Barta bounds for the 7hφ level of FB¹³⁺ at R = 1

An electron in ℝ³ has H = −½Δ − 9/r_A − 5/r_B in atomic units, with A and B fixed 1 apart. With ξ = r_A+r_B and η = r_B−r_A, 7hφ is ρ³e^(3iφ)f(ξ)g(η), in cylindrical ρ and φ, where f has one node and g has 2 nodes. We enclose its energy E without any integral.

Bounds are rounded outwards (lower ones down, upper ones up). Gaps come from the printed bounds.

For E = −2p², 2r_Ar_B(H−E) acts on fg as the sum of
X = −(ξ²−1)∂² − 8ξ∂ + p²(ξ²−1) − 14ξ and Y = −(1−η²)∂² + 8η∂ + p²(1−η²) − 4η.
X's second eigenvalue α and Y's third β grow with p and cancel at 7hφ, so α + β ≥ 0 at some p proves E ≥ −2p². Barta's inequality, applied between the nodes, keeps them within the ranges of Xf/f and Yg/g for trial functions with the right numbers of nodes. These ratios have poles unless Xf and Yg vanish at the nodes.

From below, take p = 1.0015, t = (ξ−1)/(ξ+1) in [0,1), and f = (ξ+1)^(2.99) e^(−1.0015ξ)h(t). Then Xf/f has the term (2.003×6.99 − 14)ξ ≥ 0.00097, and the rest is −17.9490 − 17.9101t − [t(1−t)²h″ + (4 − 0.026t − 7.98t²)h′]/h. Put h = (t−0.7157)exp(∫v dt) with v = ℓ + (t−0.7157)(−0.451), where ℓ ≈ 0.9177 has the least degree that makes Xf vanish at 0.7157. That makes the rest
−17.3220 − 5.9224t + 9.5426t² − 6.2261t³ + 1.5257t⁴ − 0.2034t⁵,
whose turning and end values are −17.3220 at t = 0, −18.6031 at 0.60, −18.5788 at 0.86 and −18.6056 at 1. Adding the ξ term's 0.00097, α ≥ −18.605.
Put g = (η+0.274)(η−0.393)exp(∫v dη) with v = ℓ + (η+0.274)(η−0.393)(−0.003), where ℓ ≈ 0.3330 + 0.0684η has the least degree that makes Yg vanish at −0.274 and 0.393. Then Yg/g = 1.0030 − 4η − 1.0030η² − (1−η²)(0.1798 + 0.0398η + 0.0027η² − 0.0004η³ + (9×10⁻⁶)η⁴) + 8η(0.3333 + 0.0687η − 0.003η²) − (−17.8364 − 1.3604η − 0.2742η² + 0.012η³), the last bracket coming from differentiating the factor (η+0.274)(η−0.393). That is
18.6596 − 0.0127η − 0.0018η² + 0.0042η³ + 0.0027η⁴ − 0.0004η⁵ + (9×10⁻⁶)η⁶,
whose turning and end values are 18.6694 at η = −1, 18.6513 at 0.88 and 18.6516 at 1. So β ≥ 18.651, α + β ≥ 0.046, and E ≥ −2(1.0015)² ≥ −2.0061. Here and below, coefficients are shown rounded, but each step and value uses the exact ones.

From above, take p = 0.999, and f = (ξ+1)^(3.007) e^(−0.999ξ)h(t). Then Xf/f has the term (1.998×7.007 − 14)ξ ≤ −0.000014, and the rest is −18.0360 − 18.0630t − [t(1−t)²h″ + (4 + 0.018t − 8.014t²)h′]/h. Put h = (t−0.7169)exp(∫v dt) with v = ℓ + (t−0.7169)(−0.896), where ℓ ≈ 0.9212 has the least degree that makes Xf vanish at 0.7169. That makes the rest
−18.7105 − 3.8859t + 13.0189t² − 13.3437t³ + 4.4075t⁴ − 0.8028t⁵,
whose turning and end values are −18.7105 at t = 0, −19.0678 at 0.21, −18.7030 at 0.68 and −19.3164 at 1. Adding the ξ term's −0.000014, α ≤ −18.702.
Put g = (η+0.274)(η−0.393)exp(∫v dη) with v = ℓ + (η+0.274)(η−0.393)(−0.003), where ℓ ≈ 0.3330 + 0.0684η has the least degree that makes Yg vanish at −0.274 and 0.393. Then Yg/g = 0.9980 − 4η − 0.9980η² − (1−η²)(0.1798 + 0.0398η + 0.0027η² − 0.0004η³ + (9×10⁻⁶)η⁴) + 8η(0.3333 + 0.0687η − 0.003η²) − (−17.8364 − 1.3604η − 0.2742η² + 0.012η³)
= 18.6546 − 0.0127η + 0.0032η² + 0.0042η³ + 0.0027η⁴ − 0.0004η⁵ + (9×10⁻⁶)η⁶,
whose turning and end values are 18.6694 at η = −1, 18.6493 at 0.67 and 18.6516 at 1. So β ≤ 18.670, α + β ≤ −0.032, and E ≤ −2(0.999)² ≤ −1.9960.

At p = 1.0015, α's floor −18.605 becomes −23.03 with the node 0.7157 at 0.7057, −22.40 with the node 0.7157 at 0.7257 and −18.69 without the coefficient −0.451. At p = 1.0015, β's floor 18.651 becomes 15.63 with the node −0.274 at −0.324, 10.24 with the node −0.274 at −0.224, 9.63 with the node 0.393 at 0.343, 15.20 with the node 0.393 at 0.443 and 18.645 without the coefficient −0.003. Without (ξ+1)^(2.99), Xf/f would fall like −5.988ξ and give no bound.

Tuning p, the nodes and the polynomials in the two exponents, of the listed degrees in t and η, gives these bounds on E. It starts from a fit to the finite-difference results below. The slack is how far the floors lie under α and β at the true p.
degrees | lower | upper | gap/(−E) | slack under α, β | time
1, 2 | −2.008 | −1.910 | 4.9% | 0.1, 0.01 | 0.1 s
1, 3 | −2.008 | −1.910 | 4.9% | 0.1, 0.0001 | 0.1 s
2, 4 | −2.0029 | −1.9984 | 0.22% | 0.02, 2×10⁻⁵ | 0.1 s
2, 5 | −2.0029 | −1.9984 | 0.22% | 0.02, <10⁻⁶ | 0.1 s
3, 6 | −2.00204 | −2.00135 | 0.034% | 0.0009, <10⁻⁶ | 0.1 s
4, 8 | −2.002001 | −2.001961 | 0.0020% | 0.0002, <10⁻⁶ | 0.2 s
5, 10 | −2.0019898 | −2.0019822 | 0.00038% | 1×10⁻⁵, <10⁻⁶ | 0.3 s

Finite differences, uncertified, give E ≈ −2.00199 and α = −β ≈ −18.66, with f vanishing at t ≈ 0.716 and g vanishing at η ≈ −0.274 and 0.393.